Nucleation of superconductivity in a film in a uniform magnetic field

The linearized Ginzburg–Landau operator H = −∂²/∂x² + (−i∂/∂y − A(x))² acts in the continuum strip, with ∂ψ/∂x = 0.25ψ at x = 0 and ∂ψ/∂x = −0.25ψ at x = 1. The field B = A′ is 1 for 0 < x < 1, and A(0) = 0. Enclose E, the bottom of the spectrum.

Bounds are rounded outwards (lower ones down, upper ones up), and the least values of G and the parabolas' minima are rounded down. Gaps come from the printed numbers.

Here A = x. For ψ = e^(iky)f(x), the potential for f is (A − k)², with lowest level E(k).

From above, take f = 15 + 4x − 4x² on 0 < x < 1.
x | ∫f² | ∫f′² | ∫Af² | ∫A²f²
0 to 1 | 3683/15 | 16/3 | 3683/30 | 8521/105
The best k is ⟨A⟩ ≈ 0.5000, with energy 0.0217 + 0.3305 − 0.2500 + 0.4582 (the last from the boundary), so E ≤ 0.561.

At k = 0.5, for any continuous F, expanding ∫(f′ + Ff)² ≥ 0 bounds E(k) by the least of G = F′ − F² + (A − 0.5)².
x | F | G | least
0 to 0.25 | −0.25 + 0.48x | 0.6675 − 0.76x + 0.7696x² | 0.525
0.25 to 0.5 | −0.26 + 0.52x | 0.7024 − 0.7296x + 0.7296x² | 0.520
0.5 to 0.75 | −0.26 + 0.52x | 0.7024 − 0.7296x + 0.7296x² | 0.520
0.75 to 1 | −0.23 + 0.48x | 0.6771 − 0.7792x + 0.7696x² | 0.525
The boundary terms have the right sign, as F(0) = −0.25 ≥ −0.25 and F(1) = 0.25 ≤ 0.25, so E(0.5) ≥ 0.520, against an uncertified estimate of 0.560.

A ranges from 0 to 1, and beyond those k the potential only rises. In between, E(k) − k² is a minimum of functions linear in k, so it's concave and lies above its chords. Fine step potentials bound E(k) at each node:
k | E(k) ≥ | parabola below E back to the last node (rounded) | its minimum
0 | 0.802 | – | –
0.5 | 0.560 | k² − 0.9840k + 0.8020 | 0.559 at 0.49
1 | 0.802 | k² − 1.0160k + 0.8180 | 0.559 at 0.51
The weakest stretch, 0 to 0.5, gives E ≥ 0.559.

Finite elements at k = 0.5 give E ≤ 0.560385. Adding nodes where the bound is weakest, with each E(k) bounded to five places:
nodes | weakest k | lower | gap/max abs(B) | seconds
2 | 0.50 | 0.5527 | 0.0077 | 0.02
4 | 0.51 | 0.560291 | 9.4e-5 | 0.03
5 | 0.50 | 0.560347 | 3.8e-5 | 0.04
With 5 nodes, the parabolas stay above the unrounded upper bound outside [0.4, 0.6], so any minimizing k lies there.

At k = 0.5, ⟨x⟩ ≈ 0.50, ⟨(A − k)²⟩ ≈ 0.0803 and E″ ≈ 1.9 (uncertified). The commutator bound H ≥ B ≥ 1 is false here, as it omits a boundary term.